Bounds from concavity in the Hubbard model on a chain with triangles and four sites per cell at n = 1

Spin-½ electrons move on an infinite one-dimensional lattice with sites A, B, C and D in each cell. Each cell's bonds, with the far end's cell offset in brackets, are of four types:
  α: A–B, A–D
  β: A–C, C–A(1)
  γ: B–D
  δ: C–C(1)
Coordination numbers are 4 for A and C, and 2 for B and D.

  H = −Σ_bonds t T_ij + Σ_sites U d_i,

with T_ij = Σ_σ (c†_iσ c_jσ + h.c.), n_i = n_i↑ + n_i↓ and d_i = n_i↑ n_i↓. Here t = 1 and U = 8. There is n = 1 electron per site, and e is the ground-state energy per site. What do energy bounds at other values of U prove about w = ⟨∂H/∂U⟩ per site, in any ground state at U = 8?

Bounds on e and w are rounded outwards (lower ones down, upper ones up). Gaps come from the printed numbers.

Here w = 0.25⟨d_i on A⟩ + 0.5⟨d_i on B and D⟩ + 0.25⟨d_i on C⟩, averaged over equivalent terms. The ground state at U = 8 is a trial state at any other U, so e(U) ≤ e(8) + (U − 8)w. A lower bound at a larger U therefore limits w from below, and one at a smaller U from above.

Lower bounds come from Anderson's argument. In a symmetry-averaged state equivalent terms have equal means, so one cell of H − μ Σ n_i has the same mean as any cluster operator h with the same total coefficient for each type of term. That mean is at least the lowest level of h over all particle numbers, or the sum of these if several clusters share h. The equivalent sites are B ~ D. The coefficients are optimized on the sites A0 B0 C0 D0 (I) and C0 A1 B1 C1 (II), and then on A0 B0 C0 D0 A1 B1 C1 D1, there with T_ij and S_i·S_j allowed on further pairs (S_i the spin at i), in 26 s a point. Sites are named by position, so B1 is site B of cell 1. Upper bounds are from matrix-product states of bond dimension up to 56. The gap between the two is given relative to the energy that the upper bound gains over uncorrelated sites, filled at random so as to minimize just the on-site terms. These have energy 0.

At U = 8, with sites numbered from 1 as listed, the coefficients on four sites, at μ = 4.81, round to
  h on I = −1.89(T_12 + T_14)/2 − 0.16 T_13 − T_24 + 4.29 d_1 + 15.72(d_2 + d_4)/2 − 0.01 d_3 − 3.22 n_1 − 9.63(n_2 + n_4)/2 + 0.02 n_3.
  h on II = −0.11 T_23 − 1.84(T_12 + T_24)/2 − T_14 + 3.71 d_2 + 0.28 d_3 + 8.01(d_1 + d_4)/2 − 1.59 n_2 + 0.01 n_3 − 4.83(n_1 + n_4)/2.
With 0, 1, 2, … electrons the lowest levels are about 0.00, −6.38, −11.45, −13.670, −13.666, −13.659, −12.69, −9.71, −5.66 on I; 0.00, −4.09, −7.29, −7.637, −7.631, −7.35, −6.28, −3.69, −0.82 on II. The proved minima give e ≥ [−13.6705 − 7.6367 + 4.81 × 4]/4 ≥ −0.517. A separate certificate, not shown, has less rounded coefficients, and its own minima over all particle numbers give −0.513.

At U = 16, the coefficients on four sites, at μ = 9.32, round to
  h on I = −1.87(T_12 + T_14)/2 − 0.17 T_13 − T_24 + 8.85 d_1 + 32.03(d_2 + d_4)/2 − 0.01 d_3 − 6.37 n_1 − 18.65(n_2 + n_4)/2 + 0.01 n_3.
  h on II = −0.13 T_23 − 1.83(T_12 + T_24)/2 − T_14 + 7.15 d_2 − 0.03 d_3 + 16.01(d_1 + d_4)/2 − 2.95 n_2 + 0.01 n_3 − 9.33(n_1 + n_4)/2.
The levels are about 0.00, −10.73, −19.70, −25.437, −25.433, −25.434, −23.02, −16.84, −9.15 on I; 0.00, −6.18, −11.00, −12.961, −12.964, −12.972, −10.62, −6.28, −1.41 on II. The proved minima give e ≥ [−25.4366 − 12.9718 + 9.32 × 4]/4 ≥ −0.283. A separate certificate with less rounded coefficients gives −0.280.

The table's other lower bounds, including all those on 8 sites, come from separate certificates that are not shown. Unless stated otherwise, what follows uses the better lower bound in each row.
U | lower bound, 4 sites | lower bound, 8 sites | upper bound | gap
0 | −1.590 | −1.475 | – | –
2 | −1.167 | −1.057 | – | –
4 | −0.848 | −0.764 | −0.684 | 12%
6 | −0.641 | −0.578 | – | –
8 | −0.513 | −0.459 | −0.364 | 26%
12 | −0.363 | −0.321 | – | –
16 | −0.280 | −0.246 | −0.185 | 33%
24 | −0.191 | −0.167 | – | –
32 | −0.144 | −0.126 | – | –

The chords from U = 8 are:
  to 0: w ≤ (−0.364 + 1.475)/8 ≤ 0.139
  to 2: w ≤ (−0.364 + 1.057)/6 ≤ 0.116
  to 4: w ≤ (−0.364 + 0.764)/4 ≤ 0.100
  to 6: w ≤ (−0.364 + 0.578)/2 ≤ 0.107
  to 12: w ≥ (−0.321 + 0.364)/4 ≥ 0.010
  to 16: w ≥ (−0.246 + 0.364)/8 ≥ 0.014
  to 24: w ≥ (−0.167 + 0.364)/16 ≥ 0.012
  to 32: w ≥ (−0.126 + 0.364)/24 ≥ 0.009
So 0.014 ≤ w ≤ 0.100, from U = 16 and 4. The trial state has 0.043 (uncertified). With four sites the range is 0.010 to 0.121. The short chord to 12 is not the best, and over so small a step the gap 0.095 amounts to 0.024 in w.

At U = 4 the best chords go to 8 and 2: w ≥ (−0.459 + 0.684)/4 ≥ 0.056 and w ≤ (−0.684 + 1.057)/2 ≤ 0.187, against 0.126 in the trial state.
At U = 16 the best chords go to 32 and 12: w ≥ (−0.126 + 0.185)/16 ≥ 0.003 and w ≤ (−0.185 + 0.321)/4 ≤ 0.034, against 0.011 in the trial state.
Thus w falls by at least 0.022 from U = 4 to 16. Concavity also fills in the table: e(10) is at least the average of −0.459 and −0.321, so at least −0.390, and at most −0.364 + 2 × (0.100) ≤ −0.164.